Spectral gap of a quantum graph with ten vertices and 13 wires

The wires are AB, GJ of length 1; AF, BC, BE, CD, EH, GH of length 2; AD, CI, DF, EG, FH of length 3. The Hamiltonian is −d²/dx², with ψ continuous and outgoing slopes that add up to zero at each vertex, so λ₁ = 0. Bound the gap λ₂. How far does it fall when a wire is cut at its midpoint?

Bounds are rounded outwards (lower ones down, upper ones up). Percentages and ratios come from the printed bounds.

Cutting CI or GJ disconnects the graph, so rearrangement compares it only with an interval of the same length 29 (Nicaise): λ₂ ≥ π²/841 ≥ 0.0117.

From above, take ψ linear on each wire, with A = 3, B = 2, C = 8, D = 6, E = −6, F = 1, G = −11, H = −8, I = 12, J = −11.

wire | ℓ | ∫ψ′² | ∫ψ | ∫ψ²
AB | 1 | 1 | 5/2 | 19/3
AD | 3 | 3 | 27/2 | 63
AF | 2 | 2 | 4 | 26/3
BC | 2 | 18 | 10 | 56
BE | 2 | 32 | −4 | 56/3
CD | 2 | 2 | 14 | 296/3
CI | 3 | 16/3 | 30 | 304
DF | 3 | 25/3 | 21/2 | 43
EG | 3 | 25/3 | −51/2 | 223
EH | 2 | 2 | −14 | 296/3
FH | 3 | 27 | −21/2 | 57
GH | 2 | 9/2 | −19 | 182
GJ | 1 | 0 | −11 | 121
all | 29 | 227/2 | 1/2 | 1280

With its mean removed, λ₂ ≤ (227/2)/(1280 − (1/2)²/29) = 13166/148479 ≤ 0.08868.

On all such functions, ∫ψ′² − 0.087∫ψ² has the diagonal (1.659, 1.855, 1.130, 0.9347, 1.130, 0.9347, 1.659, 1.130, 0.2463, 0.971) and the off-diagonals −1.0145 for ℓ = 1, −0.529 for ℓ = 2 and −0.3768 for ℓ = 3. Of its pivots 1.66, 1.23, 0.904, 0.370, 0.670, −1.08, 1.56, 1.23, 0.184, 0.012, one is negative, so these functions' gap exceeds 0.087. The rest of a general ψ vanishes at the vertices, adds its energy without a cross term, and costs at least π²/9. By Cauchy–Schwarz, 1/λ₂ ≤ 1/0.087 + 9/π², so λ₂ ≥ 0.08060. Dividing the wires into equal elements, the same two arguments give:

length | nodes | lower | upper | width/upper | time
1 | 26 | 0.08417 | 0.08491 | 0.87% | 2 ms
1/2 | 55 | 0.08427 | 0.08446 | 0.22% | 3 ms
1/4 | 113 | 0.084298 | 0.084344 | 0.055% | 8 ms
1/8 | 229 | 0.084304 | 0.084316 | 0.014% | 30 ms

On a wire of length ℓ, a solution of energy k² is fixed by its end values, which allows an exact count. The number of levels below k² is Σ⌊kℓ/π⌋ plus the number of negative Gaussian pivots of the vertex matrix with diagonal Σ cot kℓ and off-diagonals −1/sin kℓ.

Here every kℓ is below π, so only the pivots count.

k | pivots, A to J | count
0.29035 | 5.71, 4.26, 3.11, 1.25, 2.29, −3.95, 5.37, 4.14, 0.615, 0.00011 | 1
0.29036 | 5.71, 4.26, 3.11, 1.25, 2.29, −3.95, 5.36, 4.14, 0.615, −0.00010 | 2

The count alone gives 0.0843031 ≤ λ₂ ≤ 0.0843090, and its lower bound is 7.2 times the first one. The elements' best lower bound is sharper, so in all 0.084304 ≤ λ₂ ≤ 0.0843090.

A cut only removes a constraint, so it cannot raise λ₂. The same count is repeated for each wire that lies on a loop.

cut | trial ψ at its vertices | new λ₂ ≥ | new λ₂ ≤ | change of midpoint
FH | 1, −8 | 0.044238 | 0.044239 | −48%
BE | 2, −6 | 0.033433 | 0.033434 | −60%
BC | 2, 8 | 0.050484 | 0.050485 | −40%
DF | 6, 1 | 0.068507 | 0.068508 | −19%
EG | −6, −11 | 0.070226 | 0.070228 | −17%
AD | 3, 6 | 0.078621 | 0.078622 | −6.7%
GH | −11, −8 | 0.067814 | 0.067815 | −20%
AF | 3, 1 | 0.079021 | 0.079022 | −6.3%
CD | 8, 6 | 0.070985 | 0.070986 | −16%
EH | −6, −8 | 0.081738 | 0.081739 | −3.0%
AB | 3, 2 | 0.078028 | 0.078029 | −7.4%

Among these, the largest fall is 60%, for BE.